Casimir bounds for Cu₇ as a vertex-sharing double cubane

All 7 sites are Cu²⁺ (s = 1/2). H = Σ J Sᵢ·Sⱼ over 12 bonds (model values, cm⁻¹):
J = 30 on 1–4, 2–4, 3–4, 4–5, 4–6, 4–7
J = −10 on 1–2, 1–3, 2–3, 5–6, 5–7, 6–7
Bound E₀, the lowest of its 128 energies, by splitting H into solvable pieces.

Bounds are rounded outwards (lower ones down, upper ones up). Gaps come from the printed bounds.

If H is a sum of pieces, E₀ is at least the sum of their lowest eigenvalues. S(A) sums the spins on the sites A, so S(A)² = Σ s(s+1) + 2Σ Sᵢ·Sⱼ. Two such spins of sizes a and b, coupled to c (written a ⊗ b → c), have S(A)·S(B) = [c(c+1) − a(a+1) − b(b+1)]/2. Images are under the 72 symmetries generated by (2 3), (6 7), (5 6), (1 2) and (1 5)(2 6)(3 7).

Minimizing each bond, E₀ ≥ −6×10×(1/2)×(1/2) − 6×30×(1/2)×(1/2 + 1) = −150. That would need S₄·S(1,2,3,5,6,7) = −6×0.75 = −4.5, below its minimum −2.

A star is a site with some of its neighbours. A linear program shares the couplings among stars:
  30 S₄·S(1,2,3,5,6,7) ≥ −30×(1/2)×(3 + 1) = −60
  −10 S₁·S₂ ≥ −10×(1/2)×(1/2) = −2.5; likewise S₁·S₃, S₂·S₃, S₅·S₆, S₅·S₇ and S₆·S₇
So E₀ ≥ −60 − 6×2.5 = −75.

Any state's mean energy bounds E₀ from above. A collinear state with 4 down satisfies every bond and gives −6×7.5 − 6×2.5 = −60. In a coupled state Sᵢ acts as gᵢS(A) (projection theorem), with g = 1 at first. Joining A to B adds the energy K times the product S(A)·S(B), where K = Σ J gᵢgⱼ over the bonds between them:
  Align S(1,2,3,5,6,7) to 3: g = 1/6, inner bonds −6×10×0.25 = −15.
  S(1,2,3,5,6,7) with S₄, 3 ⊗ 1/2 → 5/2: product (8.75 − 12 − 0.75)/2 = −2, K = 6×30×(1/6) = 30, energy −60.
So E₀ ≤ −15 − 60 = −75, with S = 5/2.

method | certified E₀ | relative gap to −75.000
12 bonds | ≥ −150.000 | 100%
+ 81 stars | ≥ −75.000 | 0
SDP, ⟨O†O⟩ ≥ 0 for O linear in the spins (3 moments, <0.1 s) | ≥ −180.001 | 140%
SDP, O quadratic (9 moments, <0.1 s) | ≥ −75.0001 | <0.001%
collinear | ≤ −60.000 | 20%
coupled | ≤ −75.000 | 0

The bounds meet: E₀ = −75 cm⁻¹ exactly, and the coupled state minimizes every piece of the last split at once.